Raising a lower bound one operator at a time: 4 electrons in 5 orbitals of vinyllithium with its C2–H4 bond stretched to 1.25 Å

Vinyllithium (C₂H₃Li, SMILES [Li]C=C, with its heavy atoms numbered from the left), with its C2–H4 bond stretched from 1.09 to 1.25 Å. Bond lengths in Å: C2–C3 1.33. We keep 4 electrons in 5 localized RHF/6-31G orbitals, and freeze the other 14. Filled in the mean field: 1 = σ(C2–H4), 2 = π(C2–C3). Empty: 3 = p(Li), 4 = π*(C2–C3), 5 = σ*(C2–H4).

Let a_p and b_p remove an up and a down electron from orbital p, and E_pq = a_p†a_q + b_p†b_q. Then H = Σ h_pq E_pq + ½ Σ (pq|rs) (E_pq E_rs − δ_qr E_ps) is defined by these rounded integrals, with h_pq = h_qp and (pq|rs) = (qp|rs) = (rs|pq). Any others are set to zero. That can drop small repulsion integrals. With that and the rounding, this H is only a model of the active space. Energies are in millihartree.
h11 = −1794, h22 = −1396, h33 = −600, h44 = −1201, h55 = −1135, h15 = −123, h23 = 127, h24 = −154, h34 = −2
(11|11) = 618, (11|22) = 331, (11|33) = 169, (11|44) = 391, (11|55) = 599, (22|22) = 429, (22|33) = 190, (22|44) = 447, (22|55) = 344, (33|33) = 213, (33|44) = 194, (33|55) = 173, (44|44) = 506, (44|55) = 413, (55|55) = 624
(12|12) = 13, (14|14) = 23, (15|15) = 161, (23|23) = 16, (24|24) = 129, (25|25) = 9, (34|34) = 11, (45|45) = 20
(11|15) = −6, (11|23) = −37, (11|24) = 93, (11|34) = −21, (22|15) = 69, (22|23) = −55, (22|24) = −16, (22|34) = 9, (33|15) = 22, (33|23) = 5, (33|24) = 12, (33|34) = −2, (44|15) = 100, (44|23) = −62, (44|24) = 27, (44|34) = −3, (55|15) = 2, (55|23) = −41, (55|24) = 101, (55|34) = −24
(12|13) = −3, (12|14) = 16, (12|25) = 9, (12|35) = −3, (12|45) = 14, (13|14) = −4, (13|25) = −3, (13|45) = −4, (14|25) = 13, (14|35) = −4, (14|45) = 19, (15|23) = −14, (15|24) = 38, (15|34) = −12, (23|24) = 9, (23|34) = −2, (24|34) = −34, (25|35) = −3, (25|45) = 13, (35|45) = −4

E₀ is the lowest energy of this finite-basis H for 4 electrons with total spin 0. ⟨H⟩ is linear in the moments γ_pq = ⟨E_pq⟩ and Γ(pq|rs) = ⟨E_pq E_rs⟩ − δ_qr γ_ps, the spin-free one- and two-electron reduced density matrices (RDMs). As H is real, we can take the state to be real, with γ_pq = γ_qp and Γ(pq|rs) = Γ(rs|pq) = Γ(qp|sr). Minimizing ⟨H⟩ over all values of the moments that meet a chosen set of necessary conditions is a semidefinite program, and gives a lower bound (the variational 2-RDM method, or bootstrap).

Our operators are the excitations E_pq, the triplet excitations M_pq = √6 b_p†a_q, the singlet pairs S_pq = b_q a_p + b_p a_q, the triplet pairs T_pq = √6 a_q a_p, the hole pairs S† and T†, and c_p = √2 a_p and c†. The square roots only clear fractions. Averaging a state over all directions of its spin leaves γ and Γ unchanged, so we always do so, for trial states too. Then γ and Γ determine the averages of our operators' products. Normal ordering gives
⟨E_pq†E_rs⟩ = δ_pr γ_qs + Γ(qp|rs)
⟨M_pq†M_rs⟩ = 3δ_pr γ_qs − Γ(qp|rs) − 2Γ(qs|rp)
⟨S_pq†S_rs⟩ = Γ(pr|qs) + Γ(ps|qr)
⟨T_pq†T_rs⟩ = Γ(pr|qs) − Γ(ps|qr)

The N-representability conditions that we impose are:
- Sum rules, two for the number of electrons and one for the total spin: Σ γ_pp = 4, Σ_r Γ(pq|rr) = 3γ_pq and Σ_r Γ(pr|rq) = 0.
- Box bounds: 0 ≤ γ_pp ≤ 2, 0 ≤ Γ(pp|qq) ≤ 4, and any other γ is within ±1 and Γ within ±2.
- ⟨A†A⟩ ≥ 0 for each single operator A above.
- The square O†O has ⟨O†O⟩ ≥ 0 for every real combination O of the operators in a chosen basis, so that their moment matrix ⟨A†B⟩ is positive semidefinite. It has a block for each type of operator, and the constant 1 counts as type E. Complete blocks give the P (S, T), Q (S†, T†) and G (E, M) conditions.

This H is small enough to diagonalize, so we do that first. To make a trial state, we take the main kets of the exact lowest state, and optimize and round their amplitudes. This trial state, which we don't normalize, gives an upper bound. In its kets, pq creates the singlet pair a_p†b_q† + a_q†b_p†, and pp creates a_p†b_p†.
ψ = 100|11 22⟩ − 18|11 44⟩ − 11|22 55⟩ − 3|11 34⟩ + 2|11 24⟩ − 2|11 33⟩ + 2|12 45⟩ + 2|44 55⟩ + |15 23⟩ − |15 24⟩ − |22 44⟩
Its energy is U ≈ −4081.541, and its correlation energy, counted from its first ket, is 47. The orbitals hold 1.97, 1.93, 0.00, 0.07 and 0.03 electrons. By the gap we mean U minus the lower bound, and by a gain or loss a rise or fall of the lower bound. We also solve with complete blocks beforehand, and use that bound and E₀ to judge our progress and decide when to stop.

We start from 79 operators, and add 4 by a quick search that, after each solve, takes the candidate with the highest estimated gain per operator. That gives this basis:
Complete blocks: c, c†
Block E: all but E13, E23, E31, E32, E34, E35, E43 and E53
Block M: all but M31, M32, M34 and M35
Block S: all but S13, S23, S34 and S35
Block S†: all but S13†, S23†, S34† and S35†
Block T: all but T13, T23, T34 and T35
Block T†: all but T13†, T23†, T34† and T35†
The bound is then −4101.41.

At each step we look for single operators or small groups that would rule out the current minimizer, and shortlist them, mainly by cheap estimates that use ψ. We try each candidate by solving again, and keep the one that raises the bound most per operator. Those that we show or work through are picked afterwards: the winner, and a sample that favours large gains and violations. Choices are made before rounding, and ties or very near ties are broken arbitrarily. Gains, losses and computed bounds follow from the rounded gaps, so a very small gain or loss shows as zero. Moments, matrix entries, weights and other diagnostics are each rounded from unrounded values, so they can disagree in the last digits, or show as zero when small. Numbers are computed in floating point unless they are called proved. Proved bounds are rounded outwards, and the windows between them come from the printed numbers, as do percentages. By the minimizer we mean the optimal moments, taken near their analytic centre if they aren't unique.

The dual solution is a certificate: it writes ⟨H⟩ as the bound plus nonnegative terms, such as weighted squares. A term's slack is its value in ψ, so the slacks add up to the gap and show where the bound, or ψ, falls short. In a tight certificate, an operator's square can therefore have a large weight only if the operator nearly annihilates ψ. A certificate's split into squares isn't unique, so squares that we quote in different places can come from different splits. If a square averages to −v at the minimizer, forcing it up to zero should raise the bound by about kv²/2, where k is its stiffness. A new operator often gains more than that, since it allows other squares too. One extra solve gives the stiffness of every square: 1/k = gᵀ(∇²Φ)⁻¹g, where g is the gradient of that average with respect to the independent moments, and Φ = −μ Σ log det is the interior-point solver's barrier, summed over the blocks and scalar inequalities, at the central path's point with μ = gap/200.

Step 1. The gap is 19.87. We try 26 candidates, and show 9.
(a) The minimizer has Γ(13|45) = −0.35 (0.00 in ψ; coefficient −8 in ⟨H⟩, counting every term with this moment), Γ(15|43) = 0.19 (0.00 in ψ; coefficient −24 in ⟨H⟩), Γ(11|44) = 0.15, Γ(14|41) = −0.08, Γ(33|55) = 0.06 and Γ(35|53) = −0.03. For O = T35 + 0.9 T14,
⟨O†O⟩ = [Γ(33|55) − Γ(35|53)] + 0.81[Γ(11|44) − Γ(14|41)] + 1.8[Γ(13|45) − Γ(15|43)] = 0.09 + 0.19 − 0.97 = −0.69, against 0.16 in ψ.
Adding T35 would give the enlarged matrix the lowest eigenvalue −0.68, whose eigenvector's square has stiffness 16, which suggests a gain of 3.7. It gains 6.60.
(b) The minimizer has Γ(15|23) = 0.68 (0.04 in ψ; coefficient −28 in ⟨H⟩), γ22 = 1.88, γ55 = 0.04, Γ(15|51) = 0.00 and Γ(23|32) = 0. For O = E15 − 0.3 E32,
⟨O†O⟩ = [γ55 + Γ(15|51)] + 0.09[γ22 + Γ(23|32)] − 0.6Γ(15|23) = 0.04 + 0.17 − 0.41 = −0.20, against 0.18 in ψ.
Adding E32 would give eigenvalue −0.27 and stiffness 160, so we expect 5.8. It gains 13.35.
(c) The minimizer has Γ(23|24) = −0.20 (−0.06 in ψ; coefficient 18 in ⟨H⟩) and Γ(23|23) = −0.26 (−0.04 in ψ; coefficient 16 in ⟨H⟩). For A = M23, B = M24, C = M42 and D = M32,
⟨A†A⟩ = 3γ33 − 2Γ(22|33) − Γ(23|32) = 0.12
⟨A†B⟩ = 3γ34 − 2Γ(22|34) − Γ(23|42) = 0.133, ⟨B†B⟩ = 3γ44 − 2Γ(22|44) − Γ(24|42) = 0.24
⟨A†C⟩ = −3Γ(23|24) = 0.59, ⟨B†C⟩ = −3Γ(24|24) = 1.15, ⟨C†C⟩ = 3γ22 − 2Γ(22|44) − Γ(24|42) = 5.65
⟨A†D⟩ = −3Γ(23|23) = 0.79, ⟨B†D⟩ = −3Γ(23|24) = 0.59, ⟨C†D⟩ = −2Γ(22|34) − Γ(23|42) = 0.09, ⟨D†D⟩ = 3γ22 − 2Γ(22|33) − Γ(23|32) = 5.65
So O = A + 0.9B − 0.3C − 0.2D has ⟨O†O⟩ = −0.20, against 0.21 in ψ.
Adding M32 would give eigenvalue −0.21 and stiffness 150, so we expect 3.3. It gains 4.21.
Gains from other candidates: E13 → 3.75; E35 → 4.20; E43 → 3.85; M34 → 5.10; M35 → 3.17; S34 → 6.63.
We keep E32, which moves an electron from π(C2–C3) to p(Li). The new certificate has E32 in the square of E15 − 0.98 E24 − 0.52 E55 − 0.1 E32 + …, with weight 109, and its cross terms with E32 supply −22 of the coefficient −28 of Γ(15|23) in ⟨H⟩.

Step 2. The gap is 6.52. We try 23 candidates, and show 7.
Terms with most slack, taking at most one from each block: the square of M53 + 0.91 M13 + 0.18 M14 + 0.18 M12 + … with weight 24 has 1.3; the square of E24 − 0.75 E15 + 0.51 E55 − 0.52 + … with weight 127 has 0.9; the square of S33 + 0.46 S44 + 0.16 S15 + 0.15 S22 + … with weight 39 has 0.45.
The minimizer has Γ(13|45) = −0.20 (0.00 in ψ; coefficient −8 in ⟨H⟩), γ33 = 0.01, γ44 = 0.08, Γ(13|31) = 0.00 and Γ(45|54) = −0.01. For O = E13 + 0.9 E54,
⟨O†O⟩ = [γ33 + Γ(13|31)] + 0.81[γ44 + Γ(45|54)] + 1.8Γ(13|45) = 0.01 + 0.06 − 0.36 = −0.29, against 0.055 in ψ.
Adding E13 would give eigenvalue −0.24 and stiffness 21, so we expect 0.60. It gains 0.67.
Other candidates:
add | lowest eigenvector of the enlarged matrix | eigenvalue −v | eigenvector's square in ψ | k | kv²/2 | gain
E43 | 0.7 E43 − 0.6 E15 − 0.2 E55 + 0.2 E22 + … | −0.053 | 0.0061 | 690 | 1.0 | 1.77
M35 | 0.7 M14 + 0.7 M35 + 0.1 M25 + 0.09 M45 + … | −0.21 | 0.040 | 10 | 0.22 | 0.24
S23 | 0.7 S23 + 0.5 S33 − 0.3 S55 + 0.3 S24 + … | −0.020 | 0.0089 | 1100 | 0.22 | 0.50
S34 | 0.7 S34 − 0.6 S15 + 0.2 S44 + 0.2 S33 + … | −0.10 | 0.008 | 110 | 0.55 | 2.24
T13 | 0.8 T13 + 0.6 T45 + 0.2 T25 − 0.1 T14 + … | −0.048 | 0.011 | 400 | 0.46 | 0.58
T34 | 0.7 T15 − 0.7 T34 − 0.07 T24 | −0.26 | 0.001 | 9.2 | 0.31 | 0.35
We keep S34, which takes a singlet pair from p(Li) and π*(C2–C3). Since S34 takes an electron from the nearly empty p(Li), it nearly annihilates ψ, and its square averages to only 0.0034 there. The new certificate has S34 in the square of S34 + 0.94 S33 + 0.45 S44 − 0.022 S11 + …, with weight 43, and its cross terms with S34 supply −3.8 of the coefficient −8 of Γ(13|14) in ⟨H⟩.

Step 3. The gap is 4.28. We try 20 candidates, and show 8.
(a) The minimizer has Γ(15|32) = 0.019 (−0.003 in ψ; coefficient −28 in ⟨H⟩), γ11 = 1.96, γ33 = 0.012, γ55 = 0.032, Γ(15|15) = −0.24, Γ(15|23) = 0.07, Γ(15|51) = 0.002 and Γ(23|32) = 0. For O = E15 − 0.9 E23 + 0.1 E51,
⟨O†O⟩ = [γ55 + Γ(15|51)] + 0.81[γ33 + Γ(23|32)] + 0.01[γ11 + Γ(15|51)] − 1.8Γ(15|32) + 0.2Γ(15|15) − 0.18Γ(15|23) = 0.034 + 0.010 + 0.020 − 0.034 − 0.048 − 0.013 = −0.031, against 0.0047 in ψ.
Adding E23 would give eigenvalue −0.036 and stiffness 570, so we expect 0.37. It gains 0.69.
(b) The minimizer has Γ(13|45) = −0.16 (0.00 in ψ; coefficient −8 in ⟨H⟩), Γ(15|43) = 0.10 (0.00 in ψ; coefficient −24 in ⟨H⟩), Γ(11|44) = 0.13, Γ(14|41) = −0.07, Γ(33|55) = 0.01 and Γ(35|53) = −0.01. For O = T35 + 0.7 T14,
⟨O†O⟩ = [Γ(33|55) − Γ(35|53)] + 0.49[Γ(11|44) − Γ(14|41)] + 1.4[Γ(13|45) − Γ(15|43)] = 0.02 + 0.10 − 0.36 = −0.24, against 0.10 in ψ.
Adding T35 would give eigenvalue −0.16 and stiffness 19, so we expect 0.24. It gains 0.34.
(c) The minimizer has Γ(15|43) = 0.099 (0.00 in ψ; coefficient −24 in ⟨H⟩), γ44 = 0.08 and Γ(34|43) = 0.00. For O = E15 − 0.8 E34,
⟨O†O⟩ = [γ55 + Γ(15|51)] + 0.64[γ44 + Γ(34|43)] − 1.6Γ(15|43) = 0.034 + 0.051 − 0.158 = −0.073, against 0.071 in ψ.
Adding E34 would give eigenvalue −0.072 and stiffness 150, so we expect 0.39. It gains 0.84.
Gains from other candidates: E35 → 0.16; M34 → 0.68; S23 → 0.53; S34† → 0.02; T13 → 0.39.
We keep E34, which moves an electron from π*(C2–C3) to p(Li). Since E34 takes an electron from the nearly empty π*(C2–C3), it nearly annihilates ψ, and its square averages to only 0.069 there. The new certificate has E34 in the square of E24 + 0.7 E55 + 0.19 E15 − 0.12 E34 − 0.72 + …, with weight 121, and its cross terms with E34 supply −5.7 of the coefficient −24 of Γ(15|43) in ⟨H⟩.

Step 4. The gap is 3.44. We try 19 candidates, and show 9.
Terms with most slack: the square of E12 + 0.57 E54 − 0.52 E45 − 0.36 E21 + … with weight 27 has 0.7; the square of M53 + 0.22 M12 − 0.2 M54 − 0.17 M13 + … with weight 33 has 0.43; the square of S44 + 0.87 S24 + 0.42 S15 + 0.18 S22 + … with weight 45 has 0.22.
(a) The minimizer has Γ(23|33) = −0.0029 (0.0000 in ψ; coefficient 10 in ⟨H⟩), Γ(22|23) = −0.043 (0.00 in ψ; coefficient −110 in ⟨H⟩), Γ(23|23) = −0.061 (−0.038 in ψ; coefficient 16 in ⟨H⟩), Γ(22|22) = 1.92, Γ(22|33) = 0, Γ(23|32) = 0 and Γ(33|33) = 0.002. For O = S23 + 0.8 S33 + 0.05 S22,
⟨O†O⟩ = [Γ(22|33) + Γ(23|32)] + 1.28Γ(33|33) + 0.005Γ(22|22) + 3.2Γ(23|33) + 0.2Γ(22|23) + 0.16Γ(23|23) = 0.0000 + 0.0026 + 0.0096 − 0.0093 − 0.0086 − 0.0098 = −0.0155, against 0.0053 in ψ.
Adding S23 would give eigenvalue −0.010 and stiffness 2200, so we expect 0.11. It gains 0.22.
(b) The minimizer has Γ(15|32) = 0.005 (−0.003 in ψ; coefficient −28 in ⟨H⟩) and Γ(15|23) = 0.060 (0.038 in ψ; coefficient −28 in ⟨H⟩). For A = E15, B = E23, C = E51 and D = E32,
⟨A†A⟩ = γ55 + Γ(15|51) = 0.033
⟨A†B⟩ = Γ(15|32) = 0.0048, ⟨B†B⟩ = γ33 + Γ(23|32) = 0.006
⟨A†C⟩ = Γ(15|15) = −0.233, ⟨B†C⟩ = Γ(15|23) = 0.060, ⟨C†C⟩ = γ11 + Γ(15|51) = 1.97
⟨A†D⟩ = Γ(15|23) = 0.06, ⟨B†D⟩ = Γ(23|23) = −0.06, ⟨C†D⟩ = Γ(15|32) = 0.00, ⟨D†D⟩ = γ22 + Γ(23|32) = 1.92
So O = A − B + 0.1C − 0.06D has ⟨O†O⟩ = −0.017, against 0.0029 in ψ.
Adding E23 would give eigenvalue −0.015 and stiffness 1200, so we expect 0.14. It gains 0.27.
Gains from other candidates: M32 → 0.14; M34 → 0.20; S13 → 0.07; S34† → 0.03; T13 → 0.02; T34 → 0.03; T35 → 0.00.
We keep E23, which moves an electron from p(Li) to π(C2–C3).

Step 5. The gap is 3.17. We try 17 candidates.
As a check, we then solve for each operator not yet in block E, with these gains: E13 → 0.04; E31 → 0.00; E35 → 0.05; E43 → 0.01; E53 → 0.45.
And for each not yet in block M: M31 → 0.01; M32 → 0.20; M34 → 0.16; M35 → 0.00.
And for each not yet in block S: S13 → 0.10; S23 → 0.14; S35 → 0.18.
And for each not yet in block S†: S13† → 0.00; S23† → 0.01; S34† → 0.03; S35† → 0.00.
And for each not yet in block T: T13 → 0.20; T23 → 0.01; T34 → 0.01; T35 → 0.00.
The best of these is also the best of our candidates. We keep E53, which moves an electron from p(Li) to σ*(C2–H4). The new certificate has E53 in the square of E12 − 0.64 E45 − 0.62 E53 + 0.1 E14 + …, with weight 30, and its cross terms with E53 supply −3.6 of the coefficient −8 of Γ(14|35) in ⟨H⟩.

Step 6. The gap is 2.720. We try 17 candidates, and show 8.
(a) The minimizer has Γ(44|44) = 0.071 (0.063 in ψ). For A = M44, B = M43 and C = M34,
⟨A†A⟩ = 3γ44 − 3Γ(44|44) = 0.0065
⟨A†B⟩ = 3γ34 − 3Γ(34|44) = −0.0031, ⟨B†B⟩ = 3γ33 − 2Γ(33|44) − Γ(34|43) = 0.008
⟨A†C⟩ = −3Γ(34|44) = −0.032, ⟨B†C⟩ = −3Γ(34|34) = −0.028, ⟨C†C⟩ = 3γ44 − 2Γ(33|44) − Γ(34|43) = 0.211
So O = A + 0.8B + 0.3C has ⟨O†O⟩ = −0.0070, against 0.0089 in ψ.
Adding M34 would give eigenvalue −0.0093 and stiffness 1600, so we expect 0.069. It gains 0.122.
(b) The minimizer has Γ(13|52) = −0.007 (0.000 in ψ; coefficient −6 in ⟨H⟩), Γ(12|53) = 0.006 (0.000 in ψ; coefficient −6 in ⟨H⟩), Γ(11|55) = 0.001, Γ(15|51) = 0.001, Γ(22|33) = 0.001 and Γ(23|32) = 0.001. For O = T15 − T23,
⟨O†O⟩ = [Γ(11|55) − Γ(15|51)] + [Γ(22|33) − Γ(23|32)] − 2[Γ(12|53) − Γ(13|52)] = 0.000 + 0.000 − 0.026 = −0.026, against 0.0023 in ψ.
Adding T23 would give eigenvalue −0.014 and stiffness 220, so we expect 0.022. It gains 0.087.
(c) The minimizer has Γ(12|31) = 0.031 (0.001 in ψ; coefficient −6 in ⟨H⟩). For A = E13, B = E12 and C = E54,
⟨A†A⟩ = γ33 + Γ(13|31) = 0.0030
⟨A†B⟩ = γ23 + Γ(12|31) = 0.0016, ⟨B†B⟩ = γ22 + Γ(12|21) = 0.025
⟨A†C⟩ = Γ(13|45) = 0.0107, ⟨B†C⟩ = Γ(12|45) = −0.038, ⟨C†C⟩ = γ44 + Γ(45|54) = 0.068
So O = A − 0.7B − 0.5C has ⟨O†O⟩ = −0.0073, against 0.013 in ψ.
Adding E13 would give eigenvalue −0.0065 and stiffness 660, so we expect 0.014. It gains 0.022.
Gains from other candidates: E35 → 0.027; M32 → 0.053; S13 and S35 → 0.037; S23 → 0.163; T34 → 0.003.
We keep S23, which takes a singlet pair from π(C2–C3) and p(Li). The new certificate has S23 in the square of S23 + 0.75 S33 + 0.71 S24 − 0.09 S44 + …, with weight 31, and its cross terms with S23 supply −11 of the coefficient −68 of Γ(24|34) in ⟨H⟩.

With 6 operators added, the bound is −4084.098 and the gap is 2.557. We stop here, because little is left to gain in this way.

To judge what completing one block would gain, we can add up kv²/2 over the negative eigenvectors that it would have at the last minimizer:
block | lowest eigenvalue | Σ kv²/2 | gain
E | −0.0054 | 0.028 | 0.119
M | −0.0067 | 0.12 | 0.150
S | −0.0016 | 0.011 | 0.035
S† | −0.0045 | 0.037 | 0.073
T | −0.0045 | 0.028 | 0.082
T† | 0.0028 | 0 | 0.000
Completing every block, which gives all of P, Q and G, would leave a gap of 2.149. Adding the T1 and T2 conditions as well, ⟨O†O + OO†⟩ ≥ 0 for every cubic O, would leave 0.507.

The sum-of-squares certificate for the conditions that we chose, rounded to rational numbers and verified in exact arithmetic, proves E₀ ≥ −4084.099. These are some of its main squares:
weight | operator | slack
336 | E15 + 0.21 E44 + 0.15 E22 − 0.26 + … | 0.29
116 | E24 + 0.61 E55 + 0.57 E11 − 0.46 E22 + … | 0.18
86 | M15 − 0.13 M44 − 0.13 M22 − 0.12 M51 + … | 0.14
69 | S44 + 0.45 S24 + 0.2 S55 + 0.18 S22 + … | 0.18
26 | S11† + 0.33 S22† + 0.25 S24† + 0.16 S15† + … | 0.08
17 | M24 + 0.51 M43 − 0.5 M44 − 0.43 M23 + … | 0.08
The sum E22 + E44 counts the electrons in π(C2–C3) and π*(C2–C3) together, and that number fluctuates much less than its parts: its variance is 0.0040 in ψ, against 0.13 for E44 alone.
The sum E11 + E55 counts the electrons in σ(C2–H4) and σ*(C2–H4) together, and that number fluctuates much less than its parts: its variance is 0.00038 in ψ, against 0.050 for E55 alone.
To see why M15 and M51 go together, note that M15|22 55⟩ = −M51|11 22⟩. These kets have amplitudes −11 and 100 in ψ, so they cancel in M15 − 0.11 M51. Its square averages to 0.0025 in ψ, against 0.074 for M15 alone.

With the trial state, we have proved −4084.099 ≤ E₀ ≤ −4081.541, a window of 2.558, or 5.4% of ψ's correlation energy. Our earlier diagonalization gave E₀ ≈ −4082.037, so the lower bound is off by 2.062 and the upper by 0.496.